Is there a bond in the 4dπg state of He₂³⁺?

An electron in ℝ³ has H = −½Δ − 2/r_A − 2/r_B in atomic units, with A and B fixed R apart. In ξ = (r_A+r_B)/R and η = (r_B−r_A)/R, the level that becomes 4d in the united atom, 4dπg, has axial angular momentum m = 1, one node in ξ and one node in η. With its energy E(R), does W = E + 4/R have a well, or dip under its limit at infinite R?

Bounds are rounded outwards (lower ones down, upper ones up), with distances after "good to" rounded up. The percentage and the limit on t come from the printed numbers, and are rounded down.

At large R, 4dπg becomes the antisymmetric pair of n = 3 parabolic states with n₁ = 1, n₂ = 0, at −2/9. There W ≈ −2/9 + 2/R + 9/(2R²) + 9/(2R³) (uncertified), which repels at long range through the charges 2 and 1 of the fragments.

With E = −2p²/R², 2r_Ar_B(H−E) is the sum of X = −∂(ξ²−1)∂ + 1/(ξ²−1) + p²(ξ²−1) − 4Rξ on ξ > 1 and Y = −∂(1−η²)∂ + 1/(1−η²) + p²(1−η²) on |η| < 1. X's second eigenvalue α and Y's second β grow with p and cancel at the level, so 4dπg lies above a trial energy exactly when α + β > 0 there. On Laguerre and Legendre series, X and Y are diagonal plus a sum of squares. Dropping the squares beyond a cut gives exact floors under α and β, and zeroing the coefficients beyond it gives ceilings. At R = 90.9, cuts at N Laguerre and L Legendre terms of the right parity give:
N | L | W ≥ | W ≤ | above −2/9?
3 | 4 | −0.3358 | −0.1654 | undecided
3 | 5 | −0.2808 | −0.1843 | undecided
3 | 6 | −0.2332 | −0.1942 | undecided
3 | 7 | −0.2078 | −0.1982 | yes
3 | 8 | −0.2011 | −0.1993 | yes
3 | 9 | −0.1999 | −0.1996 | yes

By the virial theorem the product RE falls as R grows, with slope −⟨−½Δ⟩. So a floor under E at R keeps W ≥ −2/9 inwards as far as (RE + 4)/(−2/9). From R = 100:
E(100) ≥ −0.242, so RW ≥ 100×(−0.242) + 4 = −20.2, good to 90.9.
E(90.9) ≥ −0.244, so RW ≥ 90.9×(−0.244) + 4 = −18.1796, good to 81.9.
E(81.9) ≥ −0.246, so RW ≥ 81.9×(−0.246) + 4 = −16.1474, good to 72.7.
E(72.7) ≥ −0.249, so RW ≥ 72.7×(−0.249) + 4 = −14.1023, good to 63.5.
E(63.5) ≥ −0.253, so RW ≥ 63.5×(−0.253) + 4 = −12.0655, good to 54.3.
E(54.3) ≥ −0.258, so RW ≥ 54.3×(−0.258) + 4 = −10.0094, good to 45.1.
E(45.1) ≥ −0.265, so RW ≥ 45.1×(−0.265) + 4 = −7.9515, good to 35.8.
E(35.8) ≥ −0.275, so RW ≥ 35.8×(−0.275) + 4 = −5.845, good to 26.4.
E(26.4) ≥ −0.292, so RW ≥ 26.4×(−0.292) + 4 = −3.7088, good to 16.7.
E(16.7) ≥ −0.327, so RW ≥ 16.7×(−0.327) + 4 = −1.4609, good to 7.
E(7) ≥ −0.423, so RW ≥ 7×(−0.423) + 4 = 1.039, which isn't negative.
These 11 steps (60 ms) prove W ≥ −2/9 for all R ≤ 100. They exclude neither a well above −2/9 nor one beyond 100. The 2/R alone would allow steps of 2/(2/9) ≈ 9; the first is 9.1, and the shortest but the last 9.

At R = 90.9, E ≤ −0.24367 lies at least 0.0214 under −2/9, which is at least 48.6% of the repulsion 4/90.9. Multiplying both charges by t and dividing R by t multiplies E by t² and the repulsion by t³, so 4dπg would dip under its limit for t < 0.486.